Which operators carry a lower bound: 4 electrons in 6 orbitals of [HOCH₂···H···BeH]⁺ with H1 1.14 Å from C and 1.98 Å from Be

The reacting complex [HOCH₂···H···BeH]⁺, with H1 1.14 Å from C and 1.98 Å from Be, in a straight line. Bond lengths in Å: Be–H8 1.28. We keep 4 electrons in 6 localized RHF/6-31G* orbitals, and freeze the other 18. Filled in the mean field: 1 = σ(H1–C), 2 = σ(Be–H8). Empty: 3 = p(Be), 4 = σ*(H1–C), 5 = sp(Be), 6 = σ*(Be–H8).

Let a_p and b_p remove an up and a down electron from orbital p, and E_pq = a_p†a_q + b_p†b_q. Then H = Σ h_pq E_pq + ½ Σ (pq|rs) (E_pq E_rs − δ_qr E_ps) is defined by these rounded integrals, with h_pq = h_qp and (pq|rs) = (qp|rs) = (rs|pq). Any others are set to zero. That can drop small repulsion integrals. With that and the rounding, this H is only a model of the active space. Energies are in millihartree.
h11 = −1890, h22 = −1638, h33 = −1234, h44 = −968, h55 = −1315, h66 = −934, h14 = −84, h15 = 49, h16 = −7, h25 = 7, h26 = 60, h34 = −3, h35 = −3, h36 = −4, h45 = −122, h46 = 55, h56 = −120
(11|11) = 637, (11|22) = 174, (11|33) = 224, (11|44) = 609, (11|55) = 351, (11|66) = 178, (22|22) = 564, (22|33) = 340, (22|44) = 157, (22|55) = 284, (22|66) = 532, (33|33) = 365, (33|44) = 199, (33|55) = 337, (33|66) = 326, (44|44) = 648, (44|55) = 314, (44|66) = 161, (55|55) = 428, (55|66) = 282, (66|66) = 548
(13|13) = 4, (14|14) = 149, (15|15) = 56, (23|23) = 36, (25|25) = 13, (26|26) = 126, (35|35) = 38, (36|36) = 31, (45|45) = 20, (56|56) = 7
(11|12) = −9, (11|13) = −2, (11|14) = 44, (11|15) = −106, (11|16) = 2, (11|24) = 5, (11|25) = 22, (11|26) = 16, (11|35) = 3, (11|45) = −27, (11|46) = −3, (11|56) = −22, (22|14) = 20, (22|15) = 29, (22|16) = 5, (22|24) = −7, (22|25) = −45, (22|26) = −94, (22|45) = −13, (22|46) = 12, (22|56) = 4, (33|12) = 5, (33|14) = 30, (33|15) = 36, (33|24) = −3, (33|25) = 4, (33|26) = 32, (33|45) = −14, (44|12) = −10, (44|13) = −2, (44|14) = −4, (44|15) = −108, (44|16) = 3, (44|24) = 7, (44|25) = 19, (44|26) = 13, (44|35) = 2, (44|45) = −13, (44|46) = −3, (44|56) = −19, (55|12) = 5, (55|14) = 60, (55|15) = 27, (55|16) = −7, (55|25) = 22, (55|26) = 32, (55|45) = −22, (55|46) = −3, (55|56) = −20, (66|14) = 22, (66|15) = 29, (66|16) = 5, (66|24) = −9, (66|25) = −34, (66|26) = −125, (66|45) = −12, (66|46) = 13, (66|56) = 5
(12|14) = 3, (12|15) = 6, (12|26) = 4, (13|23) = 6, (13|35) = 11, (13|36) = 5, (14|16) = −2, (14|24) = −5, (14|25) = 4, (14|26) = 3, (14|45) = −46, (14|46) = 2, (14|56) = −7, (15|16) = −5, (15|24) = −2, (15|26) = 5, (15|45) = 9, (15|46) = −2, (16|26) = −3, (16|56) = 2, (23|35) = 19, (23|36) = 31, (24|26) = 5, (24|45) = 2, (25|26) = 17, (25|46) = −2, (26|45) = −2, (26|46) = −8, (26|56) = −6, (34|35) = −2, (34|36) = −2, (35|36) = 19, (45|46) = −2, (45|56) = 2

E₀ is the lowest energy of this finite-basis H for 4 electrons with total spin 0. ⟨H⟩ is linear in the moments γ_pq = ⟨E_pq⟩ and Γ(pq|rs) = ⟨E_pq E_rs⟩ − δ_qr γ_ps, the spin-free one- and two-electron reduced density matrices (RDMs). As H is real, we can take the state to be real, with γ_pq = γ_qp and Γ(pq|rs) = Γ(rs|pq) = Γ(qp|sr). Minimizing ⟨H⟩ over all values of the moments that meet a chosen set of necessary conditions is a semidefinite program, and gives a lower bound (the variational 2-RDM method, or bootstrap).

Our operators are the excitations E_pq, the triplet excitations M_pq = √6 b_p†a_q, the singlet pairs S_pq = b_q a_p + b_p a_q, the triplet pairs T_pq = √6 a_q a_p, the hole pairs S† and T†, and c_p = √2 a_p and c†. The square roots only clear fractions. Averaging a state over all directions of its spin leaves γ and Γ unchanged, so we always do so, for trial states too. Then γ and Γ determine the averages of our operators' products. Normal ordering gives
⟨E_pq†E_rs⟩ = δ_pr γ_qs + Γ(qp|rs)
⟨M_pq†M_rs⟩ = 3δ_pr γ_qs − Γ(qp|rs) − 2Γ(qs|rp)
⟨S_pq†S_rs⟩ = Γ(pr|qs) + Γ(ps|qr)
⟨T_pq†T_rs⟩ = Γ(pr|qs) − Γ(ps|qr)
For holes, add 2δ_pq w_rs + 2δ_rs w_pq − δ_ps w_rq − δ_rq w_ps to each Γ(pq|rs), where w = δ − γ.

The N-representability conditions that we impose are:
- Sum rules, two for the number of electrons and one for the total spin: Σ γ_pp = 4, Σ_r Γ(pq|rr) = 3γ_pq and Σ_r Γ(pr|rq) = 0.
- Box bounds: 0 ≤ γ_pp ≤ 2, 0 ≤ Γ(pp|qq) ≤ 4, and any other γ is within ±1 and Γ within ±2.
- ⟨A†A⟩ ≥ 0 for each single operator A above.
- The square O†O has ⟨O†O⟩ ≥ 0 for every real combination O of the operators in a chosen basis, so that their moment matrix ⟨A†B⟩ is positive semidefinite. It has a block for each type of operator, and the constant 1 counts as type E. Complete blocks give the P (S, T), Q (S†, T†) and G (E, M) conditions.

This H is small enough to diagonalize, so we do that first. To make a trial state, we take the main kets of the exact lowest state, and optimize and round their amplitudes. This trial state, which we don't normalize, gives an upper bound. In its kets, pq creates the singlet pair a_p†b_q† + a_q†b_p†, and pp creates a_p†b_p†.
ψ = 500|11 22⟩ − 47|11 66⟩ − 43|22 44⟩ − 21|22 55⟩ − 19|11 33⟩ − 17|11 56⟩ − 11|11 55⟩ + 8|11 25⟩ − 7|22 45⟩ + 4|12 33⟩ + 4|44 66⟩ − 2|11 46⟩ − 2|12 44⟩ − 2|14 22⟩ − 2|14 25⟩ − 2|15 26⟩ + 2|22 46⟩ + 2|33 44⟩ + 2|55 66⟩ + |44 56⟩
Its energy is U ≈ −5189.162, and its correlation energy, counted from its first ket, is 30. The orbitals hold 1.98, 1.97, 0.00, 0.02, 0.01 and 0.02 electrons. By the gap we mean U minus the lower bound, and by a gain or loss a rise or fall of the lower bound. We also use E₀ to judge our progress and decide when to stop.

We start with all 157 operators in the basis. The bound is then −5189.870, and the gap is 0.708. Adding the T1 and T2 conditions as well, ⟨O†O + OO†⟩ ≥ 0 for every cubic O, would leave 0.229. The question is which of our operators the bound needs, if we let the gap grow to a limit of about 10. Choices are made before rounding, and ties or very near ties are broken arbitrarily. Gains, losses and computed bounds follow from the rounded gaps, so a very small gain or loss shows as zero. Moments, matrix entries, weights and other diagnostics are each rounded from unrounded values, so they can disagree in the last digits, or show as zero when small. Numbers are computed in floating point unless they are called proved. Proved bounds are rounded outwards, and the windows between them come from the printed numbers, as do percentages. By the minimizer we mean the optimal moments, taken near their analytic centre if they aren't unique.

Leaving aside the smallest blocks:
block | operators | gap without it | gap with no other block
E | 37 | 4.80 | 45.7
M | 36 | 1.113 | 468
S | 21 | 5.85 | 1617
S† | 21 | 1.757 | 2578
T | 15 | 0.911 | 6934
T† | 15 | 0.708 | 7280

The dual solution is a certificate: it writes ⟨H⟩ as the bound plus nonnegative terms, such as weighted squares. A term's slack is its value in ψ, so the slacks add up to the gap and show where the bound, or ψ, falls short. In a tight certificate, an operator's square can therefore have a large weight only if the operator nearly annihilates ψ. A certificate's split into squares isn't unique, so squares that we quote in different places can come from different splits.

These are some of the certificate's main squares:
weight | operator | slack
308 | E26 + 0.16 E55 + 0.11 E11 − 0.2 + … | 0.06
262 | E14 − 0.1 E15 + 0.09 E11 − 0.09 + … | 0.04
141 | S44 + 0.22 S55 − 0.18 S45 − 0.11 S15 + … | 0.01
120 | S11† − 0.1 S14† − 0.09 S15† + 0.09 S44† + … | 0.06
116 | E15 − 0.6 E44 − 0.59 E11 + 1.09 + … | 0.07
78 | S66 − 0.46 S26 − 0.11 S56 + 0.11 S33 + … | 0.02
54 | S22† − 0.27 S26† − 0.17 S25† + 0.09 S66† + … | 0.08
48 | E11 + 0.94 E44 + 0.79 E55 − 1.73 + … | 0.07
Since E26 takes an electron from the nearly empty σ*(Be–H8), it nearly annihilates ψ, and its square averages to only 0.020 there.
Since E14 takes an electron from the nearly empty σ*(H1–C), it nearly annihilates ψ, and its square averages to only 0.015 there.
To see why S11† and S44† go together, note that S11†|22 44⟩ = S44†|11 22⟩. These kets have amplitudes −43 and 500 in ψ, so they cancel in S11† + 0.086 S44†. Its square averages to 0.0087 in ψ, against 0.038 for S11† alone.

We first remove the whole of blocks T†, c and c†, which leaves a gap of 0.708. We then try removing each operator in turn, and drop E13, E23, E31, E32, E33, E34, E35, E36, E43, E53, E63, M33, M34, M43, M61, S36, S12†, S13†, S23†, S24†, S34†, S35†, S36†, T34 and T46, which add little. That leaves a gap of 0.756. From here we remove one operator at a time. Removing an operator is like adding an infinite ε to its diagonal entry in the moment matrix. As ε grows, the bound falls at the rate Z, the operator's diagonal entry in the certificate's Gram matrix. But Z shrinks as other operators take over, at first over the range r = −Z/(dZ/dε). So Zr is a rough guide to the loss. It is usually too low, and far too low if the others can't take over fully. One extra solve gives Z and r for every operator, from the interior-point solver's Hessian on the central path at a barrier weight of gap/200. The first time, we try every removal by solving again. After that we try the four with the least Zr, five at random, and those that lost least when last tried. We take the one that loses least, and the tables show it with a random sample of the others that we tried.

Next we remove these, with the gap after each: M65 → 0.761; E21 → 0.765; M64 → 0.771; M36 → 0.776; M42 → 0.782; M63 → 0.788; M53 → 0.795; M35 → 0.801; T45 → 0.811; M12 → 0.820; S16† → 0.828; M46 → 0.835; M25 → 0.849; T35 → 0.864; E61 → 0.881; M45 → 0.900; M51 → 0.921; M16 → 0.940.

With 87 operators left, the gap is 0.940. We try 19 removals, and show 5.
operator | Z | r | Zr | loss
E64 | 1.9 | 0.011 | 0.021 | 0.040
M21 | 0.16 | 0.071 | 0.011 | 0.084
S45† | 0.10 | 1.6 | 0.16 | 0.245
T12 | 0.0059 | 3.1 | 0.018 | 0.027
T56 | 1.6 | 0.0053 | 0.008 | 8.00
We remove T12, which takes a triplet pair from σ(H1–C) and σ(Be–H8).
The new minimizer has Γ(13|22) = 0.04 (0.00 in ψ; coefficient 0 in ⟨H⟩) and Γ(12|23) = −0.021 (0.000 in ψ; coefficient 0 in ⟨H⟩). For A = T23, B = T15, C = T16 and D = T12,
⟨A†A⟩ = Γ(22|33) − Γ(23|32) = 0.0000
⟨A†B⟩ = Γ(12|53) − Γ(13|52) = −0.0001, ⟨B†B⟩ = Γ(11|55) − Γ(15|51) = 0.0139
⟨A†C⟩ = Γ(12|63) − Γ(13|62) = −0.0006, ⟨B†C⟩ = Γ(11|56) − Γ(15|61) = 0.0218, ⟨C†C⟩ = Γ(11|66) − Γ(16|61) = 0.052
⟨A†D⟩ = Γ(12|23) − Γ(13|22) = −0.063, ⟨B†D⟩ = Γ(11|25) − Γ(12|51) = 0.138, ⟨C†D⟩ = Γ(11|26) − Γ(12|61) = 0.02, ⟨D†D⟩ = Γ(11|22) − Γ(12|21) = 5.87
So O = A − 0.5B + 0.2C + 0.02D has ⟨O†O⟩ = −0.0017, against 0.0014 in ψ.

Next we remove these, with the gap after each: M54 → 1.003; M24 → 1.051; E64 → 1.099.

With 83 operators left, the gap is 1.099. We try 19 removals, and show 5.
operator | Z | r | Zr | loss
E66 | 3.2 | 0.0063 | 0.020 | 0.048
M56 | 6.3 | 0.015 | 0.095 | 0.228
S11† | 119 | 0.018 | 2.1 | 1.95
S26† | 10 | 0.0070 | 0.070 | 0.096
T16 | 1.4 | 0.035 | 0.049 | 0.138
We remove E66, which counts the electrons in σ*(Be–H8). That makes the constant matter more: its loss rises from 0.608 to 1.159.

Next we remove S14†, which leaves a gap of 1.216.

With 81 operators left, the gap is 1.216. We try 10 removals, and show 5.
operator | Z | r | Zr | loss
E22 | 0.73 | 0.024 | 0.018 | 0.075
M15 | 3.8 | 0.010 | 0.038 | 0.063
M21 | 0.19 | 0.082 | 0.016 | 0.312
M32 | 0.059 | 0.78 | 0.046 | 0.080
M41 | 0.17 | 0.32 | 0.054 | 0.121
We remove M15, which moves an electron from sp(Be) to σ(H1–C) and flips its spin.
The new minimizer has Γ(13|25) = −0.18 (0.00 in ψ; coefficient 0 in ⟨H⟩). For A = M23, B = M15 and C = M32,
⟨A†A⟩ = 3γ33 − 2Γ(22|33) − Γ(23|32) = 0.0141
⟨A†B⟩ = −2Γ(12|35) − Γ(15|32) = −0.0008, ⟨B†B⟩ = 3γ55 − 2Γ(11|55) − Γ(15|51) = 0.019
⟨A†C⟩ = −3Γ(23|23) = 0.261, ⟨B†C⟩ = −2Γ(13|25) − Γ(15|23) = 0.211, ⟨C†C⟩ = 3γ22 − 2Γ(22|33) − Γ(23|32) = 5.90
So O = A + 0.6B − 0.07C has ⟨O†O⟩ = −0.0054, against 0.011 in ψ.

Next we remove M31, which leaves a gap of 1.348.

With 79 operators left, the gap is 1.348. We try 14 removals, and show 9.
operator | Z | r | Zr | loss
E11 | 102 | 0.0092 | 0.94 | 3.00
E22 | 0.77 | 0.026 | 0.020 | 1.552
E65 | 5.3 | 0.0072 | 0.038 | 0.118
M21 | 0.24 | 0.10 | 0.024 | 0.295
M32 | 0.052 | 0.89 | 0.046 | 0.101
S12 | 0.14 | 2.2 | 0.31 | 0.388
S26† | 11 | 0.0086 | 0.095 | 0.135
T23 | 28 | 0.00066 | 0.018 | 13.22
T56 | 1.9 | 0.0068 | 0.013 | 8.01
We remove M32, which moves an electron from σ(Be–H8) to p(Be) and flips its spin. That makes S22 matter more: its loss rises from 3.20 to 4.18.
The new minimizer has Γ(23|26) = −0.09 (0.00 in ψ; coefficient 0 in ⟨H⟩). For A = M23, B = M26, C = M32 and D = M62,
⟨A†A⟩ = 3γ33 − 2Γ(22|33) − Γ(23|32) = 0.014
⟨A†B⟩ = 3γ36 − 2Γ(22|36) − Γ(23|62) = 0.027, ⟨B†B⟩ = 3γ66 − 2Γ(22|66) − Γ(26|62) = 0.063
⟨A†C⟩ = −3Γ(23|23) = 0.275, ⟨B†C⟩ = −3Γ(23|26) = 0.26, ⟨C†C⟩ = 3γ22 − 2Γ(22|33) − Γ(23|32) = 5.90
⟨A†D⟩ = −3Γ(23|26) = 0.263, ⟨B†D⟩ = −3Γ(26|26) = 0.56, ⟨C†D⟩ = −2Γ(22|36) − Γ(23|62) = 0.00, ⟨D†D⟩ = 3γ22 − 2Γ(22|66) − Γ(26|62) = 5.90
So O = A + 0.7B − 0.1C − 0.1D has ⟨O†O⟩ = −0.022, against 0.034 in ψ.

Next we remove M41, which leaves a gap of 1.551.

With 77 operators left, the gap is 1.551. We try 14 removals, and show 5.
operator | Z | r | Zr | loss
E22 | 0.77 | 0.028 | 0.022 | 1.58
E65 | 5.1 | 0.0070 | 0.036 | 0.115
T23 | 25 | 0.00088 | 0.022 | 13.35
T24 | 2.9 | 0.028 | 0.081 | 0.166
T56 | 1.8 | 0.0073 | 0.013 | 8.01
We remove E65, which moves an electron from sp(Be) to σ*(Be–H8).
The new minimizer has Γ(14|56) = 0.006 (0.000 in ψ; coefficient −14 in ⟨H⟩). For A = E14, B = E65, C = E15 and D = E41,
⟨A†A⟩ = γ44 + Γ(14|41) = 0.0159
⟨A†B⟩ = Γ(14|56) = 0.0060, ⟨B†B⟩ = γ55 + Γ(56|65) = 0.011
⟨A†C⟩ = γ45 + Γ(14|51) = 0.0042, ⟨B†C⟩ = Γ(15|56) = −0.0037, ⟨C†C⟩ = γ55 + Γ(15|51) = 0.007
⟨A†D⟩ = Γ(14|14) = −0.172, ⟨B†D⟩ = Γ(14|65) = −0.001, ⟨C†D⟩ = Γ(14|15) = −0.027, ⟨D†D⟩ = γ11 + Γ(14|41) = 1.98
So O = A − 0.5B − 0.4C + 0.1D has ⟨O†O⟩ = −0.0034, against 0.0034 in ψ.

With 76 operators left, the gap is 1.666. We try 12 removals, and show 7.
operator | Z | r | Zr | loss
1 | 347 | 0.0020 | 0.69 | 1.68
M52 | 0.051 | 1.5 | 0.077 | 0.117
S46† | 0.028 | 2.3 | 0.064 | 0.131
S55† | 0.33 | 2.7 | 0.89 | 1.52
T14 | 195 | 0.0085 | 1.7 | 4.75
T23 | 27 | 0.00071 | 0.019 | 13.33
T56 | 1.7 | 0.010 | 0.017 | 8.02
We remove M52, which moves an electron from σ(Be–H8) to sp(Be) and flips its spin.
The new minimizer has γ36 = 0.011 (0.000 in ψ; coefficient −8 in ⟨H⟩). For A = M26, B = M23, C = M62 and D = M52,
⟨A†A⟩ = 3γ66 − 2Γ(22|66) − Γ(26|62) = 0.0637
⟨A†B⟩ = 3γ36 − 2Γ(22|36) − Γ(23|62) = 0.0317, ⟨B†B⟩ = 3γ33 − 2Γ(22|33) − Γ(23|32) = 0.0161
⟨A†C⟩ = −3Γ(26|26) = 0.566, ⟨B†C⟩ = −3Γ(23|26) = 0.273, ⟨C†C⟩ = 3γ22 − 2Γ(22|66) − Γ(26|62) = 5.90
⟨A†D⟩ = −3Γ(25|26) = 0.221, ⟨B†D⟩ = −3Γ(23|25) = −0.009, ⟨C†D⟩ = −2Γ(22|56) − Γ(25|62) = 0.00, ⟨D†D⟩ = 3γ22 − 2Γ(22|55) − Γ(25|52) = 5.88
So O = A − 0.8B − 0.06C − 0.04D has ⟨O†O⟩ = −0.0060, against 0.013 in ψ.

With 75 operators left, the gap is 1.783. We try 15 removals, and show 8.
operator | Z | r | Zr | loss
E22 | 0.71 | 0.037 | 0.026 | 1.49
E52 | 0.26 | 0.74 | 0.19 | 0.490
M66 | 43 | 0.0031 | 0.13 | 0.182
S25† | 5.1 | 0.039 | 0.20 | 0.360
S33† | 0.20 | 2.8 | 0.56 | 0.666
S46† | 0.028 | 2.4 | 0.067 | 0.132
T16 | 2.1 | 0.029 | 0.061 | 0.157
T23 | 38 | 0.00082 | 0.031 | 13.35
We remove S46†, which puts a singlet pair into σ*(H1–C) and σ*(Be–H8).
The new minimizer has Γ(14|16) = 0.04 (0.01 in ψ; coefficient −4 in ⟨H⟩) and Γ(15|15) = −0.095 (−0.083 in ψ; coefficient 56 in ⟨H⟩). For A = S11†, B = S44†, C = S55† and D = S46†,
⟨A†A⟩ = 4 − 4γ11 + 2Γ(11|11) = 0.0410
⟨A†B⟩ = 2Γ(14|14) = −0.3465, ⟨B†B⟩ = 4 − 4γ44 + 2Γ(44|44) = 3.97
⟨A†C⟩ = 2Γ(15|15) = −0.190, ⟨B†C⟩ = 2Γ(45|45) = 0.02, ⟨C†C⟩ = 4 − 4γ55 + 2Γ(55|55) = 3.97
⟨A†D⟩ = 2Γ(14|16) = 0.089, ⟨B†D⟩ = −2γ46 + 2Γ(44|46) = 0.00, ⟨C†D⟩ = 2Γ(45|65) = 0.00, ⟨D†D⟩ = 2 − γ44 − γ66 + Γ(44|66) + Γ(46|64) = 1.97
So O = A + 0.09B + 0.05C − 0.04D has ⟨O†O⟩ = −0.0021, against 0.0042 in ψ.

With 74 operators left, the gap is 1.915. We try 17 removals, and show 6.
operator | Z | r | Zr | loss
E22 | 0.77 | 0.039 | 0.030 | 1.48
E42 | 0.085 | 1.5 | 0.13 | 0.221
E45 | 70 | 0.015 | 1.1 | 2.07
M55 | 53 | 0.0087 | 0.46 | 0.452
M62 | 0.20 | 0.82 | 0.16 | 0.261
T16 | 1.4 | 0.020 | 0.028 | 0.051
We remove T16, which takes a triplet pair from σ(H1–C) and σ*(Be–H8).
The new minimizer has Γ(13|51) = 0.006 (0.000 in ψ; coefficient 0 in ⟨H⟩) and Γ(11|35) = −0.005 (0.000 in ψ; coefficient 6 in ⟨H⟩). For A = T13, B = T15 and C = T16,
⟨A†A⟩ = Γ(11|33) − Γ(13|31) = 0.009
⟨A†B⟩ = Γ(11|35) − Γ(13|51) = −0.011, ⟨B†B⟩ = Γ(11|55) − Γ(15|51) = 0.016
⟨A†C⟩ = Γ(11|36) − Γ(13|61) = 0.011, ⟨B†C⟩ = Γ(11|56) − Γ(15|61) = 0.022, ⟨C†C⟩ = Γ(11|66) − Γ(16|61) = 0.044
So O = A + B − 0.6C has ⟨O†O⟩ = −0.021, against 0.013 in ψ.

Next we remove these, with the gap after each: S15† → 2.164; S45† → 2.315.

With 71 operators left, the gap is 2.315. We try 12 removals, and show 7.
operator | Z | r | Zr | loss
E12 | 2.6 | 0.015 | 0.039 | 1.13
E22 | 1.2 | 0.035 | 0.042 | 1.76
M21 | 0.54 | 0.12 | 0.065 | 0.172
S16 | 4.2 | 0.024 | 0.10 | 21.32
S45 | 61 | 0.0063 | 0.38 | 16.43
S26† | 16 | 0.013 | 0.21 | 0.281
T56 | 1.9 | 0.011 | 0.021 | 8.03
We remove M21, which moves an electron from σ(H1–C) to σ(Be–H8) and flips its spin.
The new minimizer has Γ(12|14) = −0.068 (0.00 in ψ; coefficient 6 in ⟨H⟩), γ11 = 1.98, γ44 = 0.017, Γ(11|22) = 3.91, Γ(11|44) = 0.00, Γ(12|21) = −1.95 and Γ(14|41) = 0.00. For O = M14 − 0.9 M21,
⟨O†O⟩ = [3γ44 − 2Γ(11|44) − Γ(14|41)] + 0.81[3γ11 − 2Γ(11|22) − Γ(12|21)] + 5.4Γ(12|14) = 0.05 + 0.06 − 0.37 = −0.26, against 0.11 in ψ.

With 70 operators left, the gap is 2.487. We try 12 removals, and show 6.
operator | Z | r | Zr | loss
E12 | 3.5 | 0.013 | 0.046 | 14.80
E42 | 0.072 | 1.5 | 0.11 | 0.213
M26 | 22 | 0.012 | 0.26 | 8.37
M62 | 0.21 | 0.86 | 0.18 | 0.274
S23 | 9.3 | 0.0086 | 0.080 | 8.34
T13 | 2.6 | 0.019 | 0.049 | 8.36
We remove E42, which moves an electron from σ(Be–H8) to σ*(H1–C).
The new minimizer has Γ(24|26) = −0.05 (−0.01 in ψ; coefficient 10 in ⟨H⟩) and Γ(25|26) = −0.079 (−0.067 in ψ; coefficient 34 in ⟨H⟩). For A = E26, B = E62, C = E52 and D = E42,
⟨A†A⟩ = γ66 + Γ(26|62) = 0.02137
⟨A†B⟩ = Γ(26|26) = −0.1853, ⟨B†B⟩ = γ22 + Γ(26|62) = 1.964
⟨A†C⟩ = Γ(25|26) = −0.0788, ⟨B†C⟩ = Γ(25|62) = 0.001, ⟨C†C⟩ = γ22 + Γ(25|52) = 1.97
⟨A†D⟩ = Γ(24|26) = −0.0530, ⟨B†D⟩ = Γ(24|62) = 0.002, ⟨C†D⟩ = Γ(24|52) = 0.00, ⟨D†D⟩ = γ22 + Γ(24|42) = 1.96
So O = A + 0.1B + 0.04C + 0.03D has ⟨O†O⟩ = −0.00060, against 0.0016 in ψ.

Next we remove S26†, which leaves a gap of 2.980.

With 68 operators left, the gap is 2.980. We try 22 removals, and show 6.
operator | Z | r | Zr | loss
E12 | 3.0 | 0.015 | 0.045 | 15.65
E26 | 168 | 0.0052 | 0.87 | 10.17
M11 | 35 | 0.010 | 0.35 | 0.59
M55 | 49 | 0.011 | 0.54 | 0.95
M66 | 32 | 0.0050 | 0.16 | 0.22
S12 | 0.21 | 5.7 | 1.2 | 24.27
We remove M66, which flips the spin in σ*(Be–H8). That makes S22† matter more: its loss rises from 1.76 to 2.40.

Next we remove these, with the gap after each: M11 → 3.69; M56 → 4.03; M55 → 4.10; S25† → 4.62; E52 → 5.40; S33† → 6.57; E54 → 7.72.

With 60 operators left, the gap is 7.72. We try 14 removals, and show 6.
operator | Z | r | Zr | loss
E16 | 34 | 0.038 | 1.3 | 42.8
S22 | 2.3 | 4.3 | 10 | 76.3
S11† | 61 | 0.077 | 4.7 | 1.95
S44† | 0.64 | 1.8 | 1.2 | 1.68
S55† | 0.33 | 3.0 | 1.0 | 1.53
T23 | 28 | 0.041 | 1.1 | 14.14
We remove S55†, which puts a singlet pair into sp(Be).

Next we remove S44†, which leaves a gap of 9.90.

Every removal that we try now would take the gap past our limit, so we stop. A check of all the removals shows that the cheapest, of S11†, would raise it to 11.16. We end with these 58 operators, for which the bound is −5199.06 and the gap is 9.90:
Block E: 1, E11, E12, E14, E15, E16, E22, E24, E25, E26, E41, E44, E45, E46, E51, E55, E56, E62
Block M: M13, M14, M22, M23, M26, M44, M62
Block S: all but S36
Block S†: S11†, S22†, S56†, S66†
Block T: all but T12, T16, T34, T35, T45 and T46

Losses don't add. Two operators that can stand in for each other lose more together than the sum, and two that need each other lose less. We try a random 40 of the 973 pairs that share an orbital or a block. These are the three that lose most relative to the sum, the two that lose least, and two more at random:
A | B | without A | without B | without both
E12 | T26 | 17.77 | 12.97 | 29.5
E15 | S15 | 54.1 | 65.3 | 408
E22 | S24 | 24.1 | 8.51 | 97.1
E41 | E51 | 3.30 | 5.05 | 30.5
M62 | S24 | 2.02 | 8.51 | 10.81
S11† | S22† | 1.26 | 2.19 | 2.26
S22† | S56† | 2.19 | 1.60 | 2.24

The sum-of-squares certificate for the conditions that we chose, rounded to rational numbers and verified in exact arithmetic, proves E₀ ≥ −5199.07. These are some of its main squares:
weight | operator | slack
362 | E14 − 0.11 E15 + 0.1 E41 − 0.05 E45 + … | 0.3
272 | E11 + 0.63 E44 − 0.44 E15 − 1.67 + … | 2.7
201 | S44 − 0.12 S45 + 0.1 S11 − 0.07 S15 + … | 0.2
157 | E26 − 0.41 E25 − 0.3 E56 + 0.54 + … | 0.7
59 | M26 + 0.62 M22 + 0.1 M44 − 0.1 M62 + … | 0.2
52 | S22† + 0.13 S56† + 0.1 S66† + … | 0.8
Note that E14|22 44⟩ = E41|11 22⟩. These kets have amplitudes −43 and 500 in ψ, so they cancel in E14 + 0.086 E41. Its square averages to 0.00065 in ψ, against 0.015 for E14 alone.

With the trial state, we have proved −5199.07 ≤ E₀ ≤ −5189.16, a window of 9.91, or 33% of ψ's correlation energy. Our earlier diagonalization gave E₀ ≈ −5189.39, so the lower bound is off by 9.68 and the upper by 0.23.